The monomer–dimer gas on a three-dimensional net with coordination 4

The infinite net has sites A, B and C in each cell (r₁,r₂,r₃). The bonds are A–B, A–C, A–C(0,1,0), A–C(0,0,−1), B–B(1,0,0), B–C(1,0,0) and their translates, where a bare letter means cell 0. Dimers cover bonds, no two sharing a site, with activity z = 1. Bound the pressure p = lim (ln Z)/N per site.

Bounds are rounded outwards (lower ones down, upper ones up). Gaps and percentages come from the printed numbers.

By Heilmann–Lieb the matching polynomial's roots are real, with squares x ≤ 4(4 − 1) = 12. So p is the mean of g(x) = ½ ln(1 + x), whose derivatives alternate in sign. By Godsil, ⟨xᵏ⟩ counts closed walks of length 2k on the tree of self-avoiding paths.

From A or C, the paths of 1, 2, … steps number 4, 12, 36, 106, 312, and the closed walks of 2, 4, … steps 4, 4² + 4×3 = 28, 4³ + 2×4×12 + 4×3² + 36 = 232, then 2090 and 19802.
From B, the paths of 1, 2, … steps number 4, 12, 36, 104, 308, and the closed walks of 2, 4, … steps 4, 4² + 4×3 = 28, 4³ + 2×4×12 + 4×3² + 36 = 232, then 2088 and 19748.
With one ring of 4 bonds per cell, the mean first departs from that on the tree of all non-reversing paths at k = 4: 2092 − 8×1/3 = 6268/3.

For k = 0, 1, …, the moments mₖ = ⟨xᵏ⟩ begin 1, 4, 28, 232, 6268/3, 19784, 193764, 1944520. The means of (12 − x)xᵏ begin 8, 20, 104, 2084/3, 5288, 43644.

A Gauss, Radau or Lobatto rule replaces the spectrum by a few weighted nodes with the same moments up to order K, fixing none, one or both ends of x's range as nodes. The others are the roots of a polynomial that is orthogonal under the weight which vanishes at those ends. The rule integrates a Hermite interpolant of g, whose remainder has one sign, so rules with a node at 0 give lower bounds and the others upper bounds.
K = 1: Lobatto gives (2/3) g(0) + (1/3) g(12), so p ≥ 0.427.
   Gauss gives g(4), so p ≤ 0.805.
K = 2: Radau gives (3/7) g(0) + (4/7) g(7), so p ≥ 0.594.
   Radau gives (16/19) g(5/2) + (3/19) g(12) ≈ 0.5275 + 0.2025, so p ≤ 0.730.
K = 3: Lobatto gives (9/26) g(0) + (125/221) g(26/5) + (3/34) g(12) ≈ 0 + 0.516 + 0.113, so p ≥ 0.629.
   Gauss, from the roots of x² − 10x + 12, gives 0.6387 g(5 − √13) + 0.3613 g(5 + √13) ≈ 0.279 + 0.409, so p ≤ 0.688.
K = 4: Radau, from the roots of 27x² − 349x + 877, gives (237/877) g(0) + 0.48241 g(3.415) + 0.24735 g(9.511) ≈ 0 + 0.358 + 0.291, so p ≥ 0.649.
   Radau, from the roots of 81x² − 652x + 577, gives 0.5483 g(1.012) + 0.3980 g(7.037) + (237/4417) g(12) ≈ 0.192 + 0.415 + 0.069, so p ≤ 0.676.
K = 5: Lobatto, from the roots of 1731x² − 18852x + 37907, gives 0.2336 g(0) + 0.43787 g(2.661) + 0.29389 g(8.230) + 0.034680 g(12) ≈ 0 + 0.284 + 0.327 + 0.044, so p ≥ 0.655.
   Gauss, from the roots of 711x³ − 11304x² + 44231x − 25364, gives 0.4528 g(0.6898) + 0.3694 g(5.133) + 0.1778 g(10.08) ≈ 0.119 + 0.335 + 0.214, so p ≤ 0.668.
K = 6: Radau, from the roots of 19023x³ − 358554x² + 1908717x − 2501234, gives 0.1969 g(0) + 0.3799 g(1.952) + 0.29057 g(6.4436) + 0.13260 g(10.453) ≈ 0 + 0.2056 + 0.2916 + 0.1617, so p ≥ 0.6589.
   Radau, from the roots of 39840x³ − 549237x² + 1800924x − 821669, gives 0.40173 g(0.5425) + 0.35066 g(4.208) + 0.22425 g(9.036) + 0.023359 g(12) ≈ 0.0871 + 0.2893 + 0.2586 + 0.0300, so p ≤ 0.6650.

Gaps are relative to the last row's midpoint, p ≈ 0.662, and some odd K are skipped.
K | p ≥ | p ≤ | gap/p
6 | 0.6589 | 0.6650 | 0.92%
7 | 0.6602 | 0.6632 | 0.45%
8 | 0.6610 | 0.6626 | 0.24%
10 | 0.66161 | 0.66200 | 0.059%
12 | 0.66174 | 0.66186 | 0.018%
14 | 0.661784 | 0.661813 | 0.0044%
16 | 0.6617941 | 0.6618021 | 0.0012%
These rules and 16 exact moments took 4 s. The Mayer series begins 2 − 7 + 116/3 − 1567/6 ≈ −227.5, with growing terms. At K = 8, knowing only x ≤ 24 gives p ≤ 0.6630, and having no ceiling p ≤ 0.6632, which multiply the gap by 1.3 and 1.4.

The covered share of the sites is ρ = ⟨zx/(1 + zx)⟩. Its derivatives in x alternate too, and the rules without the top node are Padé approximants. These are the first few.
ρ ≤ 4z/(1 + 4z) = 0.8000
ρ ≥ 4z/(1 + 7z) = 0.5000
ρ ≤ (4z + 12z²)/(1 + 10z + 12z²) ≤ 0.6957
ρ ≥ (108z + 640z²)/(27 + 349z + 877z²) ≥ 0.5969
ρ ≤ (2844z + 25308z² + 25364z³)/(711 + 11304z + 44231z² + 25364z³) ≤ 0.6558
K = 16 gives 0.635617 ≤ ρ ≤ 0.635695. The Bethe approximation, which ignores rings, gives p ≈ 0.66136, and that lies 0.066% of p below the lower bound. As z → ∞, the upper rule for ½⟨ln x⟩ puts the entropy of close-packed dimers at most 0.3250 per site, where the Brègman–Kahn–Lovász bound ln(4!)/8 is 0.3973.